An acceptor in a spherical valence band without spin–orbit coupling

The Luttinger parameters are γ₁ = 1 and γ₂ = γ₃ = 0.4. With spin-1 matrices J, in effective atomic units, H = 1.3p² − 1.2(p·J)² − 1/r. Enclose E, the second level with total angular momentum F = 2 and odd parity, in the 3D continuum.

Bounds are rounded outwards (lower ones down, upper ones up), and each ε up to which W ≥ 0 is proved is rounded down. Gaps and percentages come from the printed numbers.

The bands' inverse masses are 0.2 and 2.6. The kinetic energy is ½p·Gp for a 9×9 matrix G, whose symmetric choice has eigenvalues −1 (×3), 1.4 (×5) and 5. The momenta commute, so 1.2iε_abc J_c can be added to G_ab for free, which makes them 0.2 (×8) and 7.4.

The kinetic energy is at least 0.1p², and the sector's second Coulomb level has n = 3, so E ≥ −1/(2·0.2·3²) ≥ −0.2778.

To prove E ≥ ε, show that H − ε has at most one negative eigenvalue. For a share t of the kinetic energy, write H − ε = [t(p² + λ²)/2 − 1/r] + W. The bracket is diagonal in the Sturmians, which are Coulomb functions with the common exponent λ and ⟨1/r⟩ = 1. Its entries are tλn − 1, with n = radial nodes + ℓ + 1, so only the first few are negative. W is a sum of squares ‖Xψ‖². Projecting each Xψ on a few Sturmians can only lower it, and leaves a finite matrix (Bazley–Fox).

Take t = 0.19, λ = 1.5 and ε = −0.2138, so that W = ½p·(G − 0.19)p + 0.00005. Drop the last term, which is positive. Let c₁ to c₈ be ψ's coefficients on (nℓ) = 2p, 3p, 4p, 4f, 5p, 5f, 6p, 6f. The bracket is nonnegative on all others, and on these it gives
  −0.43c₁² − 0.145c₂² + 0.14c₃² + 0.14c₄² + 0.425c₅² + 0.425c₆² + 0.71c₇² + 0.71c₈².
Projected on n ≤ 5, the term in p·(G − t)p adds
  1.429(c₁ + 0.4547c₂ − 0.1146c₃ + 1.703c₄ − 0.2026c₅ + 0.7527c₆ − 0.1072c₇ + 0.3193c₈)²
  + 1.654(c₂ + 0.4434c₃ − 0.1173c₄ − 0.4455c₅ + 1.655c₆ − 0.2357c₇ + 0.7023c₈)²
  + 1.530(c₃ − 0.2645c₄ + 0.003880c₅ − 0.001539c₆ − 0.5316c₇ + 1.584c₈)²
  + 0.07282(c₄ + 0.2786c₆ − 0.03531c₈)²
  + 0.01397(c₅ − 0.3968c₆ + (2√7/7)c₇ − 0.8417c₈)²
  + 0.06609(c₆ + (√2/3)c₈)²
  + 0.003750(c₇)²
  + 0.05022(c₈)².
The sum has the diagonal 0.999, 1.80, 2.01, 4.49, 0.826, 5.84, 1.26, 5.59. Eliminating c₈ down to c₁ gives the pivots 5.59, 0.793, 4.88, 0.469, 4.00, 0.364, 0.0066, −0.377. With only one negative pivot, E ≥ −0.2138.

Now every square is projected on n ≤ N + 1. The upper bound is Rayleigh–Ritz's on n ≤ N, with its own λ, and both are checked in interval arithmetic.
N | functions | λ | t | lower | upper | gap/binding | seconds, given λ
3 | 2 | 1.5 | 0.19 | −0.214 | −0.04 | 0.87 | 0.09
4 | 4 | 1.4 | 0.198 | −0.210 | −0.06 | 0.75 | 0.1
6 | 8 | 1.4 | 0.198 | −0.2017 | −0.1940 | 0.038 | 0.1
8 | 12 | 1.4 | 0.198 | −0.20057 | −0.1990 | 0.0078 | 0.1
11 | 18 | 1.4 | 0.198 | −0.200254 | −0.20000 | 0.0013 | 0.1
15 | 26 | 1.4 | 0.198 | −0.200196 | −0.200155 | 2.0e-4 | 0.1
21 | 38 | 2.5 | 0.064 | −0.2001766 | −0.2001720 | 2.3e-5 | 0.1
29 | 54 | 2.5 | 0.064 | −0.20017390 | −0.20017335 | 2.7e-6 | 0.1
41 | 78 | 3 | 0.044 | −0.200173511 | −0.200173464 | 2.3e-7 | 0.2
The binding energy obeys 0.200173464 ≤ −E ≤ 0.200173511, and relative gaps use its lower end. The earlier lower bounds fall short of the best upper one by 39% (heaviest mass) and 6.8% (the worked projection).

At N = 21 and λ = 2.5, a small t leaves more Sturmians with tλn < 1, and a large t makes W ≥ 0 fail sooner:
t | 1/(tλ) | W ≥ 0 is proved up to ε = | lower
0.006 | 66.7 | −0.0188 | none found
0.02 | 20.0 | −0.0625 | −0.2001784
0.04 | 10.0 | −0.1250 | −0.2001774
0.064 | 6.25 | −0.2000 | −0.2001766
0.12 | 3.33 | −0.3750 | −0.376

The best Ritz function's moments (uncertified) are ⟨1/r⟩ ≈ 0.400, ⟨r⟩ ≈ 3.55 and ⟨p²⟩ ≈ 1.94. The weights of ℓ = 1 and 3 are 0.6937 and 0.3063.

Other levels, bounded the same way:
sector | level | lower | upper | level − E ≥ | ≤
F = 1, even | 1 | −1.61424 | −1.61419 | −1.41407 | −1.41401
F = 3, even | 1 | −0.19435 | −0.19434 | 0.00582 | 0.00584
F = 2, odd | 1 | −0.41346 | −0.41344 | −0.21329 | −0.21326

Varying a factor on γ₂ and γ₃:
factor | binding at least | at most
0.3 | 0.06140 | 0.06141
0.6 | 0.08268 | 0.08269
0.9 | 0.14524 | 0.14525
1 | 0.20017 | 0.20018